Raising a lower bound for paired electrons, a few operators at a time: 6 electrons in 5 orbitals of the molecule C=CC(O)O with its C2–C3 bond stretched to 3.40 Å

The molecule C₃H₆O₂ (SMILES C=CC(O)O, with its heavy atoms numbered from the left), with its C2–C3 bond stretched from 1.50 to 3.40 Å. Bond lengths in Å: C1–C2 1.32. We keep 6 electrons in 5 localized RHF/6-31G orbitals, and freeze the other 34. Filled in the mean field: 1 = sp(O4), 2 = σ(C2–C3), 3 = π(C1–C2). Empty: 4 = σ*(C2–C3), 5 = π*(C1–C2).

We keep only the states in which every orbital is empty or holds a pair (seniority zero), so that each orbital is a pseudospin. Let b_p remove the pair from orbital p, and n_p = b_p†b_p. Operators on different orbitals commute, b_p b_p = 0 and b_p b_p† = 1 − n_p. Then H = Σ ε_p n_p + Σ_(p<q) [V_pq n_p n_q + K_pq (b_p†b_q + b_q†b_p)], where ε is the energy of a pair, V the repulsion of two pairs and K the exchange integral. It is defined by these rounded values, in millihartree, and any others are zero.
ε1 = −3728, ε2 = −2876, ε3 = −2705, ε4 = −2735, ε5 = −2130
V12 = 814, V13 = 445, V14 = 940, V15 = 450, V23 = 1046, V24 = 1210, V25 = 1101, V34 = 1106, V35 = 1579, V45 = 1178
K12 = 4, K14 = 19, K23 = 9, K24 = 176, K25 = 11, K34 = 8, K35 = 141, K45 = 12

E₀ is the lowest energy of this H for 3 pairs. Leaving out states can only raise the energy, so a lower bound for this H is not one for the whole active space. ⟨H⟩ is linear in the moments, the expectation values of normal-ordered products. As H is real, we can take the state to be real, so that a product and its adjoint have the same moment. Minimizing ⟨H⟩ over all values of the moments that meet a chosen set of necessary conditions is a semidefinite program, and gives a lower bound (the moment or sum-of-squares hierarchy, or bootstrap).

The conditions that we impose are:
- Products of occupations have the moments of some probability distribution over determinants with 3 pairs. Any other moment has the box bounds ±0.5.
- The square O†O has ⟨O†O⟩ ≥ 0 for every real combination O of the operators in a chosen basis, so that their moment matrix ⟨A†B⟩ is positive semidefinite. The basis can hold products of b, b† and n on up to two orbitals. The matrix has a block for each change in the number of pairs: b (with nb), b† (with nb†), b†b (with 1, n and nn), bb and b†b†. A moment enters the program when it first appears in H or in a condition, so a larger basis can bring new unknowns. So we test a candidate on the known part of its matrix, leaving out the operators whose products with it are new moments.

This H is small enough to diagonalize, so we do that first. To make a trial state, we take the main kets of the exact lowest state, and optimize and round their amplitudes. This trial state, which we don't normalize, gives an upper bound. Its kets list the orbitals that hold a pair.
ψ = 20|1 2 3⟩ − 9|1 3 4⟩ − 4|1 2 5⟩ + 2|1 4 5⟩
Its energy is U ≈ −7110.285, and its correlation energy, counted from its first ket, is 106. The orbitals hold 2.00, 1.66, 1.92, 0.34 and 0.08 electrons. By the gap we mean U minus the lower bound, and by a gain or loss a rise or fall of the lower bound. We also use E₀ to judge our progress and decide when to stop.

We start with an empty basis. The bound is then −7384.0.

At each step we look for single operators or small groups that would rule out the current minimizer, and shortlist them, mainly by cheap estimates that use ψ. We try each candidate by solving again, and keep the one that raises the bound most per operator. Those that we show or work through are picked afterwards: the winner, and a sample that favours large gains and violations. Choices are made before rounding, and ties or very near ties are broken arbitrarily. Gains, losses and computed bounds follow from the rounded gaps, so a very small gain or loss shows as zero. Moments, matrix entries, weights and other diagnostics are each rounded from unrounded values, so they can disagree in the last digits, or show as zero when small. Numbers are computed in floating point unless they are called proved. Proved bounds are rounded outwards, and the windows between them come from the printed numbers, as do percentages. By the minimizer we mean the optimal moments, taken near their analytic centre if they aren't unique.

The dual solution is a certificate: it writes ⟨H⟩ as the bound plus nonnegative terms, such as weighted squares. A term's slack is its value in ψ, so the slacks add up to the gap and show where the bound, or ψ, falls short. In a tight certificate, an operator's square can therefore have a large weight only if the operator nearly annihilates ψ. A certificate's split into squares isn't unique, so squares that we quote in different places can come from different splits.

Step 1. The gap is 273.7. We try 22 candidates, and show 11.
Terms with most slack, taking at most one from each block: 282(0.5 + ⟨b3†b5⟩) has 86; 327⟨n1n3n4⟩ has 53; 352(0.5 + ⟨b2†b4⟩) has 44.
(a) The minimizer has ⟨b3†b5⟩ = −0.5 (−0.20 in ψ; coefficient 282 in ⟨H⟩, counting every term with this moment), ⟨n3⟩ = 1, ⟨n5⟩ = 0 and ⟨n3n5⟩ = 0. For O = b3†b5 + 0.4 n3,
⟨O†O⟩ = [⟨n5⟩ − ⟨n3n5⟩] + 0.16⟨n3⟩ + 0.8⟨b3†b5⟩ = 0.00 + 0.16 − 0.40 = −0.24, against 0.037 in ψ.
Adding n3 and b3†b5 would constrain ⟨b3†b5⟩, whose box-bound term has slack 86. They gain 111.1.
(b) For O = b5 + 0.4 b3,
⟨O†O⟩ = ⟨n5⟩ + 0.16⟨n3⟩ + 0.8⟨b3†b5⟩ = 0.00 + 0.16 − 0.40 = −0.24, against 0.037 in ψ.
Adding b3 and b5 would constrain ⟨b3†b5⟩, whose box-bound term has slack 86. They gain 111.1.
(c) The minimizer has ⟨b4†b5⟩ = −0.5 (0.00 in ψ; coefficient 24 in ⟨H⟩), ⟨b2†b5⟩ = −0.5 (0.00 in ψ; coefficient 22 in ⟨H⟩), ⟨n2⟩ = 1, ⟨n4⟩ = 0 and ⟨b2†b4⟩ = −0.5. For O = b4 + b5 + 0.6 b2,
⟨O†O⟩ = ⟨n4⟩ + ⟨n5⟩ + 0.36⟨n2⟩ + 2⟨b4†b5⟩ + 1.2⟨b2†b4⟩ + 1.2⟨b2†b5⟩ = 0.00 + 0.00 + 0.36 − 1.00 − 0.60 − 0.60 = −1.84, against 0.06 in ψ.
Adding b2, b4 and b5 would constrain ⟨b2†b4⟩, ⟨b4†b5⟩ and ⟨b2†b5⟩, whose box-bound terms have slack 44 + 12 + 11 = 67. They gain 122.2.
Gains from other candidates: the constant and b3†b5 → 109.7; b5†b3 and n5 → 111.1; b2 and b4 → 99.3; b3, b4 and b5 → 131.0; b1†, b2† and b4† → 122.1; b2†, b3† and b4† → 116.2; b4† and n4b2† → 99.3; b5† and n5b3† → 111.1.
We keep n3 and b3†b5. To see why b3†b5 and n3 go together, note that b3†b5|1 2 5⟩ = n3|1 2 3⟩. These kets have amplitudes −4 and 20 in ψ, so they cancel in b3†b5 + 0.2 n3. Its square averages to 0.00008 in ψ, against 0.040 for b3†b5 alone. The new certificate has n3 in the square of b3†b5 + 0.21 n3, with weight 665, and its cross terms with n3 supply all of the coefficient 282 of ⟨b3†b5⟩ in ⟨H⟩.

Step 2. The gap is 162.6. We try 22 candidates, and show 11.
Terms with most slack: 327⟨n1n3n4⟩ has 53; 352(0.5 + ⟨b2†b4⟩) has 44; 38(0.5 + ⟨b1†b4⟩) has 19.
(a) The minimizer has ⟨n4⟩ = 0 (0.17 in ψ), ⟨b2†b4⟩ = −0.5 (−0.38 in ψ; coefficient 352 in ⟨H⟩), ⟨n2⟩ = 1 and ⟨n2n4⟩ = 0. For O = b2†b4 + 0.4 n2,
⟨O†O⟩ = [⟨n4⟩ − ⟨n2n4⟩] + 0.16⟨n2⟩ + 0.8⟨b2†b4⟩ = 0.00 + 0.16 − 0.40 = −0.24, against 0.002 in ψ.
Adding n2 and b2†b4 would bring in the new moments ⟨n2b3†b5⟩, ⟨n3b2†b4⟩ and ⟨b2†b5†b3b4⟩, and constrain ⟨b2†b4⟩, whose box-bound term has slack 44. They gain 99.3, though neither helps alone.
(b) The minimizer has ⟨b1†b2⟩ = −0.5 (0.00 in ψ; coefficient 8 in ⟨H⟩) and ⟨n1n2⟩ = 1. For O = b2† + n2b1†,
⟨O†O⟩ = [1 − ⟨n2⟩] + [⟨n2⟩ − ⟨n1n2⟩] + 2⟨b1†b2⟩ = 0.00 + 0.00 − 1.00 = −1.00, against 0.17 in ψ.
Adding b2† and n2b1† would constrain ⟨b1†b2⟩, whose box-bound term has slack 4. They gain 4.0. The new minimizer satisfies this square mainly by moving ⟨b1†b2⟩ from −0.5 to 0.
(c) For O = b4 + 0.4 b2,
⟨O†O⟩ = ⟨n4⟩ + 0.16⟨n2⟩ + 0.8⟨b2†b4⟩ = 0.00 + 0.16 − 0.40 = −0.24, against 0.002 in ψ.
Adding b2 and b4 would constrain ⟨b2†b4⟩, whose box-bound term has slack 44. They gain 99.3.
Gains from other candidates: b3†b4 → 7.9; b2, b4 and b5 → 120.0; b1†, b2† and b4† → 122.1; b1† and n1b2† → 4.0; b2†, b3† and b4† → 114.7; b2† and n2b4† → 99.3; b4† and n4b2† → 99.3; n2b4† and n4b2† → 99.3.
We keep n2 and b2†b4. Note that b2†b4|1 3 4⟩ = n2|1 2 3⟩. These kets have amplitudes −9 and 20 in ψ, so they cancel in b2†b4 + 0.45 n2. Its square averages to 0.0001 in ψ, against 0.17 for b2†b4 alone. The new certificate has n2 in the square of b2†b4 + 0.44 n2, with weight 404, and its cross terms with n2 supply all of the coefficient 352 of ⟨b2†b4⟩ in ⟨H⟩.

In tables, O combines the new operators, and perhaps some already in the basis, so that its square has a negative average at the minimizer.

Step 3. The gap is 63.3. We try 22 candidates, and show 6.
Terms with most slack: 38(0.5 + ⟨b1†b4⟩) has 19; 24(0.5 + ⟨b4†b5⟩) has 12; 22(0.5 + ⟨b2†b5⟩) has 11.
The off-diagonal moments that lower the minimizer's energy most, relative to ψ, are ⟨b1†b4⟩ = −0.5 (0.00 in ψ; coefficient 38 in ⟨H⟩), ⟨b4†b5⟩ = −0.5 (0.00 in ψ; coefficient 24 in ⟨H⟩), ⟨b2†b5⟩ = −0.5 (0.00 in ψ; coefficient 22 in ⟨H⟩) and ⟨b2†b3⟩ = −0.5 (0.00 in ψ; coefficient 18 in ⟨H⟩).
The minimizer has ⟨b4†b5⟩ = −0.5 (0.00 in ψ; coefficient 24 in ⟨H⟩), ⟨b3†b4⟩ = −0.5 (0.00 in ψ; coefficient 16 in ⟨H⟩), ⟨n3⟩ = 0.96, ⟨n4⟩ = 0.16, ⟨n5⟩ = 0.04 and ⟨b3†b5⟩ = −0.20. For O = b4 + b5 + 0.5 b3,
⟨O†O⟩ = ⟨n4⟩ + ⟨n5⟩ + 0.25⟨n3⟩ + 2⟨b4†b5⟩ + ⟨b3†b4⟩ + ⟨b3†b5⟩ = 0.16 + 0.04 + 0.24 − 1.00 − 0.50 − 0.20 = −1.26, against 0.25 in ψ.
Adding b3, b4 and b5 would constrain ⟨b4†b5⟩ and ⟨b3†b4⟩, whose box-bound terms have slack 12 + 8 = 20. They gain 15.6.
Other candidates:
add | O | ⟨O†O⟩ | in ψ | gain
n1, b1†b4 | b1†b4 + 0.4 n1 | −0.24 | 0.16 | 18.8
b2†b3 | b2†b3 + 0.9 n2 − 0.6 n3 | −0.58 | 0.32 | 7.1
b2†b5 | b2†b5 + 0.5 n2 | −0.29 | 0.22 | 9.5
b1†, b2†, b4† | b1† + 0.8 b2† + 0.5 b4† | −1.3 | 0.02 | 22.8
b1†, b4† | b1† + 0.5 b4† | −0.29 | 0.21 | 18.8
We keep b2†b5.

Step 4. The gap is 53.8. We try 22 candidates, and show 8.
The minimizer has ⟨n2b4†b5⟩ = −0.5 (0.00 in ψ; coefficient 0 in ⟨H⟩), ⟨n2⟩ = 0.85, ⟨n5⟩ = 0.04 and ⟨n4n5⟩ = 0.04. For O = b4†b5 + 0.5 n2,
⟨O†O⟩ = [⟨n5⟩ − ⟨n4n5⟩] + 0.25⟨n2⟩ + ⟨n2b4†b5⟩ = 0.00 + 0.21 − 0.50 = −0.29, against 0.24 in ψ.
Adding b4†b5 would bring in the new moments ⟨n5b2†b4⟩, ⟨n3b4†b5⟩ and ⟨n5b3†b4⟩, and constrain ⟨n2b4†b5⟩, whose box-bound term has slack 12. It gains 12.0.
Other candidates:
add | O | ⟨O†O⟩ | in ψ | gain
1, b1†b2 | b1†b2 + 0.4 | −0.24 | 0.16 | 4.0
b2†b3 | b2†b3 + 0.8 n2 − 0.6 n3 | −0.62 | 0.27 | 8.3
b3†b2 | b3†b2 + 0.4 n3 | −0.25 | 0.19 | 8.5
b1†, b2†, b4† | b1† + 0.8 b2† + 0.5 b4† | −1.3 | 0.02 | 22.9
b1†, n1b4† | b1† + 0.5 n1b4† | −0.29 | 0.21 | 18.8
b4†, n4b1† | n4b1† + 0.5 b4† | −0.29 | 0.21 | 18.8
b2b4, b2b5 | b2b4 + b2b5 | −1.0 | 0.03 | 12.0
We keep b4†b5.

Step 5. The gap is 41.8. We try 22 candidates, and show 8.
Terms with most slack: 38(0.5 + ⟨b1†b4⟩) has 19; 18(0.5 + ⟨b2†b3⟩) has 9; 16(0.5 + ⟨b3†b4⟩) has 8.
Off the diagonal, the energy is lowered most by ⟨b1†b4⟩ = −0.5 (0.00 in ψ; coefficient 38 in ⟨H⟩), ⟨b2†b3⟩ = −0.5 (0.00 in ψ; coefficient 18 in ⟨H⟩), ⟨b3†b4⟩ = −0.5 (0.00 in ψ; coefficient 16 in ⟨H⟩) and ⟨b2†b5⟩ = −0.19 (0.00 in ψ; coefficient 22 in ⟨H⟩).
The minimizer has ⟨b1†b4⟩ = −0.5 (0.00 in ψ; coefficient 38 in ⟨H⟩), ⟨n1⟩ = 1, ⟨n4⟩ = 0.15 and ⟨n1n4⟩ = 0.15. For O = n4b1† + 0.5 n1b4†,
⟨O†O⟩ = [⟨n4⟩ − ⟨n1n4⟩] + 0.25[⟨n1⟩ − ⟨n1n4⟩] + ⟨b1†b4⟩ = 0.00 + 0.21 − 0.50 = −0.29, against 0.21 in ψ.
Adding n1b4† and n4b1† would constrain ⟨b1†b4⟩, whose box-bound term has slack 19.0. They gain 18.8.
Other candidates:
add | O | ⟨O†O⟩ | in ψ | gain
n1, b1†b4 | b1†b4 + 0.4 n1 | −0.24 | 0.16 | 18.8
b2†b3 | b2†b3 + 0.8 n2 − 0.6 n3 | −0.62 | 0.27 | 9.8
b3†b2 | b3†b2 + 0.4 n3 | −0.25 | 0.19 | 8.5
b1†, b2†, b4† | b1† + 0.8 b2† + 0.5 b4† | −1.3 | 0.02 | 22.8
b1†, b4† | b1† + 0.5 b4† | −0.29 | 0.21 | 18.8
b3†, b4†, n3b2† | b3† + 0.9 n3b2† + 0.5 b4† | −1.4 | 0.06 | 15.6
b2†b5†, b3†b5†, b4†b5† | b3†b5† + 0.9 b2†b5† + 0.5 b4†b5† | −1.5 | 0.01 | 18.3
We keep b2†b3. Note that b4†b5|1 2 5⟩ = b2†b3|1 3 4⟩. These kets have amplitudes −4 and −9 in ψ, so they cancel in b4†b5 − 0.44 b2†b3. Its square averages to less than 0.00001 in ψ, against 0.032 for b4†b5 alone. The new certificate has b2†b3 in the square of b4†b5 − 0.63 b2†b3 − 0.59 b2†b5 − 0.1 n2 + …, with weight 143, and its cross terms with b2†b3 supply all of the coefficient 18 of ⟨b2†b3⟩ in ⟨H⟩.

Step 6. The gap is 32.0. We try 24 candidates, and show 9.
(a) The minimizer has ⟨n2b3†b4⟩ = −0.5 (0.00 in ψ; coefficient 0 in ⟨H⟩), ⟨n2⟩ = 0.84, ⟨n4⟩ = 0.16 and ⟨n3n4⟩ = 0.15. For O = b3†b4 + 0.5 n2,
⟨O†O⟩ = [⟨n4⟩ − ⟨n3n4⟩] + 0.25⟨n2⟩ + ⟨n2b3†b4⟩ = 0.01 + 0.21 − 0.50 = −0.28, against 0.22 in ψ.
Adding b3†b4 would bring in the new moments ⟨n4b2†b3⟩ and ⟨b2†b4†b3b5⟩, and constrain ⟨n2b3†b4⟩, whose box-bound term has slack 8.0. It gains 7.0.
(b) The minimizer has ⟨b1†b4⟩ = −0.5 (0.00 in ψ; coefficient 38 in ⟨H⟩) and ⟨n1⟩ = 1. For O = b1† + 0.5 b4†,
⟨O†O⟩ = [1 − ⟨n1⟩] + 0.25[1 − ⟨n4⟩] + ⟨b1†b4⟩ = 0.00 + 0.21 − 0.50 = −0.29, against 0.21 in ψ.
Adding b1† and b4† would constrain ⟨b1†b4⟩, whose box-bound term has slack 19.0. They gain 18.8.
(c) The minimizer has ⟨n3⟩ = 0.96, ⟨n2n3⟩ = 0.80, ⟨b2†b3⟩ = −0.07 and ⟨n3b2†b4⟩ = −0.34. For O = n2 + b2†b3 + 0.8 b4†b3 − 0.7 n3,
⟨O†O⟩ = ⟨n2⟩ + [⟨n3⟩ − ⟨n2n3⟩] + 0.64[⟨n3⟩ − ⟨n3n4⟩] + 0.49⟨n3⟩ + 2⟨b2†b3⟩ + 1.6⟨n2b3†b4⟩ − 1.4⟨n2n3⟩ + 1.6⟨n3b2†b4⟩ = 1.99 (diagonal) − 2.60 (cross terms) = −0.61, against 0.28 in ψ.
Adding b4†b3 would bring in the new moments ⟨b2†b3†b4b5⟩ and ⟨n4b3†b5⟩, and constrain ⟨n2b3†b4⟩, whose box-bound term has slack 8.0. It gains 8.3.
Gains from other candidates: n1 and b1†b4 → 18.8; b1†, b2† and b4† → 22.9; b1†, n1b2† and n2b1† → 4.0; b1† and n1b4† → 18.8; b4† and n4b1† → 18.8; n1b4† and n4b1† → 18.8.
We keep b1† and b4†.

Step 7. The gap is 13.15. We try 26 candidates, and show 10.
Slack in each block or other part of the certificate, leaving out any that rounds to zero: box bounds 12.0, b†b 1.0, b† 0.2.
Terms with most slack: 16(0.5 + ⟨n2b3†b4⟩) has 8.0; 8.0(0.5 + ⟨b1†b2⟩) has 4.0.
(a) The minimizer has ⟨n2b3†b4⟩ = −0.5 (0.00 in ψ; coefficient 0 in ⟨H⟩), ⟨n2n3⟩ = 0.80 and ⟨n2n4⟩ = 0.00. For O = b2b4 + 0.5 b2b3,
⟨O†O⟩ = ⟨n2n4⟩ + 0.25⟨n2n3⟩ + ⟨n2b3†b4⟩ = 0.00 + 0.20 − 0.50 = −0.30, against 0.20 in ψ.
Adding b2b3 and b2b4 would constrain ⟨n2b3†b4⟩, whose box-bound term has slack 8.0. They gain 7.86.
(b) The minimizer has ⟨b1†b2⟩ = −0.5 (0.00 in ψ; coefficient 8 in ⟨H⟩), ⟨n1⟩ = 1.00 and ⟨n1n2⟩ = 0.84. For O = b1† + 0.9 n1b2†,
⟨O†O⟩ = [1 − ⟨n1⟩] + 0.81[⟨n1⟩ − ⟨n1n2⟩] + 1.8⟨b1†b2⟩ = 0.00 + 0.13 − 0.90 = −0.77, against 0.14 in ψ.
Adding n1b2† would bring in the new moment ⟨n1b2†b4⟩, and constrain ⟨b1†b2⟩, whose box-bound term has slack 4.0. It gains 3.98.
(c) The minimizer has ⟨n2⟩ = 0.84, ⟨n3⟩ = 0.96, ⟨n3n4⟩ = 0.15, ⟨b2†b3⟩ = −0.07 and ⟨n3b2†b4⟩ = −0.34. For O = n2 + b2†b3 + 0.8 b4†b3 − 0.7 n3,
⟨O†O⟩ = ⟨n2⟩ + [⟨n3⟩ − ⟨n2n3⟩] + 0.64[⟨n3⟩ − ⟨n3n4⟩] + 0.49⟨n3⟩ + 2⟨b2†b3⟩ + 1.6⟨n2b3†b4⟩ − 1.4⟨n2n3⟩ + 1.6⟨n3b2†b4⟩ = 1.99 (diagonal) − 2.60 (cross terms) = −0.61, against 0.28 in ψ.
Adding b4†b3 would bring in the new moments ⟨b2†b3†b4b5⟩ and ⟨n4b3†b5⟩, and constrain ⟨n2b3†b4⟩, whose box-bound term has slack 8.0. It gains 8.29.
Gains from other candidates: b3†b2 and b4†b2 → 6.54; b3†b4 → 7.04; n2b3 and n2b4 → 7.86; b2† → 4.03; b2†, n1b2† and n2b1† → 4.03; n2b3† and n3b2† → 6.33; n4b3† → 6.30.
We keep b4†b3.

Step 8. The gap is 4.86. We try 25 candidates, and show 6.
Slack by part: box bounds 4.00, b†b 0.71, b† 0.15.
Terms with most slack: 8.0(0.5 + ⟨b1†b2⟩) has 4.0.
Off the diagonal, the energy is lowered most by ⟨b1†b2⟩ = −0.5 (0.00 in ψ; coefficient 8 in ⟨H⟩), ⟨b3†b5⟩ = −0.203 (−0.196 in ψ; coefficient 282 in ⟨H⟩), ⟨b2†b5⟩ = −0.025 (0.000 in ψ; coefficient 22 in ⟨H⟩) and ⟨b2†b3⟩ = −0.018 (0.000 in ψ; coefficient 18 in ⟨H⟩).
add | O | ⟨O†O⟩ | in ψ | gain
1, b1†b2 | b1†b2 + 0.4 | −0.24 | 0.16 | 4.18
n1, b1†b2, b2†b1 | b1†b2 + 0.9 n1 − 0.9 n2 − 0.7 b2†b1 | −1.3 | 0.22 | 3.98
b1, b2, n1b2 | b2 − 0.9 n1b2 + 0.4 b1 | −0.23 | 0.17 | 3.92
b2† | b1† + 0.9 b2† | −0.77 | 0.14 | 4.03
b2†, n1b2†, n2b1† | n2b1† + 0.6 b2† + 0.6 n1b2† | −1.0 | 0.24 | 4.03
n1b2† | b1† + 0.9 n1b2† | −0.77 | 0.14 | 3.97
We keep b2†.

If a square averages to −v at the minimizer, forcing it up to zero should raise the bound by about kv²/2, where k is its stiffness. A new operator often gains more than that, since it allows other squares too. One extra solve gives the stiffness of every square: 1/k = gᵀ(∇²Φ)⁻¹g, where g is the gradient of that average with respect to the independent moments, and Φ = −μ Σ log det is the interior-point solver's barrier, summed over the blocks and scalar inequalities, at the central path's point with μ = gap/200. These estimates can be a poor guide, so we leave them out at steps where box bounds account for much of the gap, and out of a step's table, or its set of worked examples, if that has an estimate far above the gap.

Step 9. The gap is 0.834. We try 30 candidates, and show 11.
Slack by part: b†b 0.71, b† 0.12.
Terms with most slack: the square of b2†b4 − 0.72 b3†b5 − 0.6 b2†b5 + 0.43 n2 + … with weight 135 has 0.41; the square of b1† + … with weight 2053 has 0.12.
(a) The minimizer has ⟨n2b3†b5⟩ = −0.171 (−0.160 in ψ; coefficient 0 in ⟨H⟩) and ⟨n4⟩ = 0.159 (0.170 in ψ). For A = b3†b5, B = b2†b4, C = n2 and D = n3n4,
⟨A†A⟩ = ⟨n5⟩ − ⟨n3n5⟩ = 0.0429
⟨A†B⟩ = ⟨b2†b5†b3b4⟩ = 0.0725, ⟨B†B⟩ = ⟨n4⟩ − ⟨n2n4⟩ = 0.1586
⟨A†C⟩ = ⟨n2b3†b5⟩ = −0.1706, ⟨B†C⟩ = ⟨b2†b4⟩ = −0.3648, ⟨C†C⟩ = ⟨n2⟩ = 0.8414
⟨A†D⟩ = ⟨n4b3†b5⟩ = −0.0360, ⟨B†D⟩ = 0, ⟨C†D⟩ = ⟨n2n3n4⟩ = 0.0001, ⟨D†D⟩ = ⟨n3n4⟩ = 0.151
So O = A + 0.7B + 0.5C + 0.2D has ⟨O†O⟩ = −0.0018, against 0.0010 in ψ.
Adding n3n4 would bring in the new moment ⟨n3n4b2†b5⟩, and give the enlarged matrix the lowest eigenvalue −0.0090, whose eigenvector's square has stiffness 5000, which suggests a gain of 0.20. It gains 0.252.
(b) The minimizer has ⟨n2n3⟩ = 0.8063 (0.798 in ψ), ⟨n2b3†b5⟩ = −0.171 (−0.160 in ψ; coefficient 0 in ⟨H⟩), ⟨b2†b3⟩ = −0.018 (0.000 in ψ; coefficient 18 in ⟨H⟩), ⟨n2⟩ = 0.8414, ⟨n2n5⟩ = 0.04 and ⟨b2†b5⟩ = −0.02. For O = n2b3† + 0.2 n2b5† + 0.1 b2†,
⟨O†O⟩ = [⟨n2⟩ − ⟨n2n3⟩] + 0.04[⟨n2⟩ − ⟨n2n5⟩] + 0.01[1 − ⟨n2⟩] + 0.4⟨n2b3†b5⟩ + 0.2⟨b2†b3⟩ + 0.04⟨b2†b5⟩ = 0.0351 + 0.0321 + 0.0016 − 0.0684 − 0.0036 − 0.0008 = −0.0040, against 0.0017 in ψ.
Adding n2b3† and n2b5† would bring in the new moments ⟨n2b1†b3⟩ and ⟨n2b1†b5⟩, and give eigenvalue −0.031 and stiffness 1200, so we expect 0.58. They gain 0.451, and separately they gain 0.131 and 0.010.
Gains from other candidates: the constant → 0.209; the constant and n5 → 0.453; b3†b4 → 0.012; n2n4 → 0.071; b3† → 0.122; b3† and b5† → 0.366; b3† and n3b5† → 0.323; n2b3† → 0.131; b2†b5†, b3†b5† and b4†b5† → 0.432.
We keep n3n4. The new certificate has n3n4 in the square of b3†b5 + 0.98 b2†b4 + 0.51 n2 + 0.08 n3n4 + …, with weight 188.

With 12 operators added, the bound is −7110.867 and the gap is 0.582. We stop here, because little is left to gain in this way.

Gains from completing one block: b†b → 0.215; b → 0.215; b† → 0.215; bb → 0.123; b†b† → 0.214.
Putting every allowed operator into the basis would leave a gap of 0.367.

For a proof in whole numbers, we take the conditions that we chose, and leave out operators or split blocks wherever that loses little. We then search for whole numbers near their sum-of-squares certificate for 4⟨H⟩, by lattice reduction and simulated annealing. Each Gram matrix Z below is given by its lower triangle. It is positive semidefinite, since in Gaussian elimination every pivot is positive, and so Σ Z_AB ⟨A†B⟩ ≥ 0.

b3†b5: 1820
b2†b4: 253 1147
b2†b5: 0 48 1022
b4†b5: 0 116 0 810
n2: 200 550 44 48 270
b2†b3: 228 32 200 −253 36 164
n3: 296 0 0 0 11 31 52
b4†b3: 106 55 0 68 32 0 14 16
n3n4: 68 57 0 0 32 14 7 7 7
Pivots: 1820, 1112, 1020, 798, 2.3, 7.3, 0.11, 0.04, 0.06

b1†: 7696
b2†: 16 352
b4†: 76 154 68
Pivots: 7696, 352, 0.006

Subtract the averages of all these from 4⟨H⟩. For example, these coefficients of 4⟨H⟩ split as follows:
⟨b1†b2⟩: 32 = 32 (b†)
⟨b1†b4⟩: 152 = 152 (b†)
⟨b2†b3⟩: 72 = 72 (b†b)
⟨b2†b4⟩: 1408 = 1100 (b†b) + 308 (b†)
⟨b3†b5⟩: 1128 = 1128 (b†b)
The part of the remainder that has only occupations is −8116 − 7216⟨n1⟩ − 11422⟨n2⟩ − 11052⟨n3⟩ − 12019⟨n4⟩ − 12172⟨n5⟩ + 3256⟨n1n2⟩ + 1780⟨n1n3⟩ + 3760⟨n1n4⟩ + 1800⟨n1n5⟩ + 4326⟨n2n3⟩ + 5987⟨n2n4⟩ + 5426⟨n2n5⟩ + 4419⟨n3n4⟩ + 8136⟨n3n5⟩ + 5522⟨n4n5⟩ − 64⟨n2n3n4⟩.
Its lowest values on determinants are −28444 on n1n2n3, −28444 on n1n2n5, −28444 on n1n3n4, −28441 on n1n4n5, −27941 on n2n3n4 and −26840 on n1n3n5.
Every other moment cancels.
So E₀ ≥ −28444/4. The computed bound was −7110.867, so this shorter proof gives up 0.133.

With the trial state, we have proved −7111.000 ≤ E₀ ≤ −7110.285, a window of 0.715, or 0.67% of ψ's correlation energy. Our earlier diagonalization gave E₀ ≈ −7110.653, so the lower bound is off by 0.347 and the upper by 0.368.